Is there a gap in a four-state chain with the moves 03 ↔ 21 and 12 ↔ 30?

Each site of an infinite chain has the states |0⟩, |1⟩, |2⟩, |3⟩, and H = Σhᵢ, where hᵢ acts on 2 consecutive sites as 3P₁ + P₂ + 2P₃, with orthogonal projectors on
P₁: 2|03⟩ − 3|21⟩
P₂: 2|12⟩ − 3|30⟩
P₃: |32⟩
Bound Δ, the infimum of the positive spectrum over all finite defects and domain walls between zero-energy states.

All bounds are rounded outwards (lower ones down, upper ones up). The percentage width comes from the printed bounds, as does the percentage after “at least”, which is rounded down.

The moves conserve the counts N(1) − N(2) and N(1) + N(3). Up to period 3, the repeating patterns on which no term acts are 0, 1, 2, 3, 01, 02, 13, 001, 002, 011, 022, 113 and 133.

Upper bounds. H maps a finite defect in such patterns only to other shapes and positions of it, and any positive level among these is at least Δ. A search of thousands of defects for low levels gave these examples:
- …000 3 222…, …000 21 222… and …000 230 222… form a closed class, which stays in place. On it 13H = [[38,−18,0], [−18,31,−6], [0,−6,9]]. Here the lowest level is at most 0.4980, a root of 169x³ − 1014x² + 1439x − 486.
- …111 2 333…, …111 30 333… and …111 321 333… form a closed class, which stays in place. On it 13H = [[4,−6,0], [−6,21,−18], [0,−18,53]]. Here the lowest level is at most 0.1013, a root of 169x³ − 1014x² + 1049x − 96.
- …111 01032 111… belongs to a closed class of 21 shapes, which stays in place. Here the lowest level is at most 0.09209.
- …0101 2 333… reaches more than 1000 shapes. Keeping 3, 10, 40, 200, 1000 of them, always adding the narrowest neighbour (widths up to 3, 5, 10, 21, 46), and minimizing ⟨H²⟩/⟨H⟩, which ignores zero modes, gives Δ ≤ 0.590, 0.159, 0.0946, 0.08982, 0.08977.

On 3 sites, h₁+h₂ splits the strings on which it acts into connected classes:
003 021 (and 3 more with this spectrum): [[12,−18], [−18,27]]/13, eigenvalues 0, 3
012 030 210 (and 1 more with this spectrum): [[4,−6,0], [−6,21,−18], [0,−18,27]]/13, characteristic polynomial x(169x² − 676x + 399), eigenvalues 0, (26 − √277)/13, (26 + √277)/13
032 212 230: [[38,−18,0], [−18,31,−6], [0,−6,9]]/13, characteristic polynomial 169x³ − 1014x² + 1439x − 486, eigenvalues 0.498, 1.41, 4.09
112 130 (and 3 more with this spectrum): [[4,−6], [−6,9]]/13, eigenvalues 0, 1
123 303 321: [[4,−6,0], [−6,21,−18], [0,−18,53]]/13, characteristic polynomial 169x³ − 1014x² + 1049x − 96, eigenvalues 0.101, 1.19, 4.71
132 (and 5 more with this spectrum): 2

Lower bounds. Let εₘ be the least nonzero level of m consecutive terms with open ends. Terms more than 1 apart commute, so their products are ≥ 0, and ‖h‖ ≤ 3. Squaring the block and adding its translates, as Knabe did, then gives Δ ≥ (mεₘ − 3)/(m − 1), which no length below makes positive. More flexibly, a semidefinite program makes Σᵢⱼhᵢhⱼ/(m − |i − j|) − γΣhᵢ/m + Y⊗1 − 1⊗Y ≥ 0 on the block, where Y acts on the excited states of m − 1 terms, within each class of strings that they connect. Over all translates Y cancels and only distant products are missing, so H² ≥ γH and Δ ≥ γ.
m | largest matrix | εₘ ≥ | in the class of | unknowns in Y | γ | seconds
2 | 3 | 0.1012 | 123 | 3 | fails (≈ −1.4) | 0.02
3 | 6 | 0.0977 | 0123 | 32 | fails (≈ −0.0021) | 0.04
4 | 10 | 0.0953 | 10123 | 220 | 0.0866 | 0.8
5 | 20 | 0.0933 | 010123 | 1328 | 0.08910 | 5

What mattered at m = 5. Each version of that inequality is limited by a worst block state (uncertified), whose products at distance 0, 1, … add up to about the best γ, in units of its energy. With Y = 0 it has 17, 21, 20, 29, 13% of its energy on successive terms (averaged over degenerate states), whereas Y forces equal shares.
version | % of its energy in the leading parts of h | products by distance | γ
Y = 0 | P₃: 43, P₁: 38, P₂: 19 | 2.189, −2.595, ≈0, ≈0, ≈0 | none
no products beyond distance 1 | P₃: 43, P₁: 37, P₂: 20 | 2.179, −2.442 | none
full | P₃: 46, P₁: 31, P₂: 23 | 2.0882, −2.1795, 0.1758, 0.0045, 0.0001 | 0.08910

So 0.08910 ≤ Δ ≤ 0.08977, a width of 0.75% of the upper bound. The level ε₅ exceeds Δ by at least 3.9%.